14 s and d bosons between the U(5) and SU(3) limits: the lowest L = 6 level

In the interacting boson model of a nucleus, 14 bosons occupy one s and five d states. With n_d the number of d bosons, d̃_m = (−1)^m d_(−m) and T_k = [d† × d̃] coupled to rank k,
H = 11 n_d − Q·Q + 2 T₃·T₃, Q = d†s + s†d̃ − (√7/2) T₂,
in units of the quadrupole strength. Bound E, the lowest energy with angular momentum L = 6.

After allowing for any numerical error, bounds are rounded outwards (lower ones down, upper ones up), and gaps come from the printed numbers. In the pair matrices, diagonal elements are rounded down, and the others away from zero.

Q is a generator of SU(3), and Q·Q = C/2 − 3L(L + 1)/8, with the Casimir C = λ² + μ² + λμ + 3λ + 3μ. Also T₃·T₃ = τ(τ + 3)/2 − L(L + 1)/10, with τ the d bosons' seniority. So at L = 6, H = f − 0.5 C, with f = 11 n_d + τ(τ + 3) + 7.35, and E is at least the sum of the parts' minima. This L allows τ = 3, 4, 5, 6, 7, … with n_d = τ, τ + 2, …, and f is least at n_d = 3, τ = 3. With C ≤ 28·31 (at λ = 28, μ = 0), E ≥ 58.35 − 434 ≥ −375.65.

H is also a sum over 91 pairs, once one-body terms are shared among 13 partners. On the pair states (s², d²) of spin 0, (sd, d²) of spin 2 and d² of spin 4, the pair Hamiltonian, rounded so that its lowest eigenvalues can only fall, is [−0.7693, −4.4722; −4.4722, −7.4], [−1.5347, 3.7417; 3.7417, 5.65] and 1.1, with lowest eigenvalues ≥ −9.6518, −3.1294 and 1.1. So E ≥ 91·(−9.6518) ≥ −878.32. Fixing ⟨L·L⟩ = 42 gives −414.98. That optimum is no state, since its unrounded moments give ⟨|d†s − s†d̃|²⟩ ≈ −213 and ⟨T₃·T₃⟩ ≈ −50.

Squares of one-body operators can't be negative, so they can be subtracted from H first, as can any multiple of L·L − 42, which vanishes in this sector. The best choice, rounded, is O₁†·O₁ + 1.5 T₃·T₃ + 0.47 (L·L − 42), with O₁ = −0.3 d†s + 0.38 s†d̃ + 0.04 (√7/2) T₂. The pair matrices become [−0.6216, −3.9624; −3.9624, 1.8717], [−1.9765, 3.7357; 3.7357, 5.5085] and −3.5243, with lowest eigenvalues ≥ −3.5289, −3.5219 and −3.5243. So E ≥ 91·(−3.5289) ≥ −321.13. Unrounded, the bound is −320.72. Reoptimized, it falls to −322.47 without the squares of rank 2 and −331.45 without T₃·T₃, while any other one kind can be left out to these digits.

The lowest L = 6 states of the three symmetry limits, and diagonalization (433 states), give upper bounds. The relaxations' moments are uncertified.
source | bound on E | ⟨n_d⟩ | ⟨n_d²⟩ | ⟨Q·Q⟩ | ⟨T₃·T₃⟩
U(5) vibrator | ≤ −89.64 | 3.00 | 9.00 | 132.25 | 4.80
O(6) γ-soft rotor | ≤ −187.86 | 6.67 | 47.76 | 270.80 | 4.80
SU(3) rotor | ≤ −292.26 | 9.25 | 88.58 | 418.25 | 12.13
diagonalization | ≤ −300.21 | 8.23 | 71.06 | 410.60 | 9.92
with squares (40 ms) | ≥ −320.72 | 8.30 | 76.57 | 411.96 | 0.00
pairs and L·L (20 ms) | ≥ −414.98 | 9.40 | 131.54 | 418.18 | −50.08
So −320.72 ≤ E ≤ −300.21, with the lower bound from the unrounded squares, which aren't printed. Relative to the quadrupole energy 410.60, the gaps are 18% for the separate Casimirs, 28% for pairs with ⟨L·L⟩ fixed and 5.0% with squares.

Two lower bounds and the upper bound, for even L up to 8:
L | Casimirs | with squares | E ≤
0 | −434.00 | −340.28 | −326.87
2 | −417.95 | −337.50 | −323.00
4 | −398.50 | −331.01 | −314.05
6 | −375.65 | −320.72 | −300.21
8 | −349.40 | −306.52 | −281.75
E(2) − E(0) lies between −10.63 and 17.28, so these bounds don't order the two.